Casimir inequalities for a spin-(1, ½, 3/2) Heisenberg strip with three sites, one triangle and one pentagon per cell

Each cell n ∈ ℤ has spins aₙ, bₙ and cₙ of lengths 1, ½ and 3/2 (ħ = 1), and

H = Σₙ [aₙ·bₙ + aₙ·aₙ₊₁ + aₙ·bₙ₊₁ + bₙ·cₙ + cₙ·aₙ₊₂].

Bound the ground-state energy per cell, e, in exact rationals by adding angular momenta.

Bounds and percentage ranges are rounded outwards (lower ends down, upper ends up), but a fraction's decimal after ≈ is rounded to the nearest. The gap and percentages come from the printed bounds.

Averaged over n, let x = ⟨aₙ·bₙ⟩, y = ⟨aₙ·aₙ₊₁⟩, z = ⟨aₙ·bₙ₊₁⟩, u = ⟨bₙ·cₙ⟩ and v = ⟨cₙ·aₙ₊₂⟩, so that e = x + y + z + u + v. A block here is two groups of spins, with one coupling inside each and one between them. The pairs in a group of total length A add up to [A(A + 1) − Σs(s + 1)]/2, and groups of lengths A ≥ B have a scalar product in [−B(A + 1), AB]. A block's lowest level is a linear inequality on the means, and a linear program combines these.

Single bonds give x ≥ −1, y ≥ −2, z ≥ −1, u ≥ −5/4 and v ≥ −5/2, so e ≥ −1 − 2 − 1 − 5/4 − 5/2 = −31/4 = −7.75.

Blocks of three spins:
- (a₁ + a₂ + b₂)² ≥ 3/4 (spin ½ or more) puts its three pairs' sum at or above (3/4 − 2×2 − 3/4)/2, so x + y + z ≥ −2 (the last optimum had −4).
Then e = (x + y + z) + u + v ≥ −2 − 5/4 − 5/2 = −23/4 = −5.75. An optimal point is x = −1/2, y = −1, z = −1/2, u = −5/4, v = −5/2. Such blocks of four, five or six gain nothing in x, y, z, u and v alone.

Bring in the uncoupled p = ⟨cₙ·aₙ₊₃⟩ and q = ⟨cₙ·bₙ₊₃⟩, which must cancel in the end:
- With c₁ + a₄ + b₄ of length 0, 1, 2 or 3, 3 a₃·(c₁ + a₄ + b₄) + c₁·a₄ + c₁·b₄ + a₄·b₄ is at least 0 − 13/4 = −13/4, −6 − 9/4 = −33/4, −9 − 1/4 = −37/4 or −12 + 11/4 = −37/4, so x + 3y + 3z + 3v + p + q ≥ −37/4.
- b₁·(a₁ + c₁) ≥ −½×(5/2 + 1), so x + u ≥ −7/4.
- With a₄ + b₄ of length ½ or 3/2, −c₁·(a₄ + b₄) + a₄·b₄ is at least −3/4 − 1 = −7/4 or −9/4 + 1/2 = −7/4, so x − p − q ≥ −7/4.
Then e = (1/3)(x + 3y + 3z + 3v + p + q) + (1/3)(x + u) + (1/3)(x − p − q) + (2/3)u ≥ −37/12 − 7/12 − 7/12 − 5/6 = −61/12 ≈ −5.0833. An optimal point is x = −1/2, y = −4/3, z = −1/6, u = −5/4, v = −11/6, p = 11/9, q = 1/36.

All two-group blocks of up to six among nine consecutive spins (ordered a₁, b₁, c₁, a₂, …), with 24 unknowns, give e ≥ −4.9171 from 23 inequalities, a separate certificate that is not printed. The uncoupled p and q were picked with hindsight, by trying subsets of the means in this program's certificate.

From above, take products of blocks in which two groups at full length are coupled to their least total spin. The projection theorem gives the moments, and a bond between blocks has their product. Periods of 1, 2 and 3 cells were searched.
- Single spins, repeated every two cells: point a₁, b₁, c₂ up and c₁, a₂, b₂ down. Then x = 1/2, y = −1, z = −1/2, u = −3/4 and v = −3/2, so e ≤ −13/4 = −3.25.
- Pairs, repeated every two cells: couple c₁ with b₁ to total spin 1, pointing down, so that ⟨b₁·c₁⟩ = −5/4, ⟨cᶻ₁⟩ = −5/4 and ⟨bᶻ₁⟩ = 1/4; likewise c₂ with b₂, pointing up; point a₁ up and a₂ down. Then x = 1/4, y = −1, z = −1/4, u = −5/4 and v = −5/4, so e ≤ −7/2 = −3.5.
- Up to five spins, repeated every cell: couple b₁ + a₃ (spin 3/2) with c₁ to a singlet, so that ⟨b₁·c₁⟩ = −5/4 and ⟨c₁·a₃⟩ = −5/2. Then x = 0, y = 0, z = 0, u = −5/4 and v = −5/2, so e ≤ −15/4 = −3.75.

Numerically, locally translation-invariant density matrices on 8 spins certify e ≥ −4.730 (1 s for the best cluster tried), and a matrix-product state of bond dimension 32 certifies e ≤ −4.367 (2 s). The gap between the rational bounds −4.9171 (from all two-group blocks) and −15/4 is 1.167, about 27% of |e| ≈ 4.367. By the numerical bounds, the rational lower bound's own error is 16 to 48% of that gap.

The matrix-product state has x = 0.121, y = −0.870, z = −0.352, u = −1.180, v = −2.086, p = 0.975 and q = 0.378 (uncertified). Its excess over −61/12, which includes its own error, is the sum of each inequality's slack times its multiplier:

inequality | slack | multiplier | product
x + 3y + 3z + 3v + p + q ≥ −37/4 | 0.800 | 1/3 | 0.267
x + u ≥ −7/4 | 0.691 | 1/3 | 0.230
x − p − q ≥ −7/4 | 0.518 | 1/3 | 0.173
u ≥ −5/4 | 0.070 | 2/3 | 0.047

These products, from the rounded means, add up to 0.717.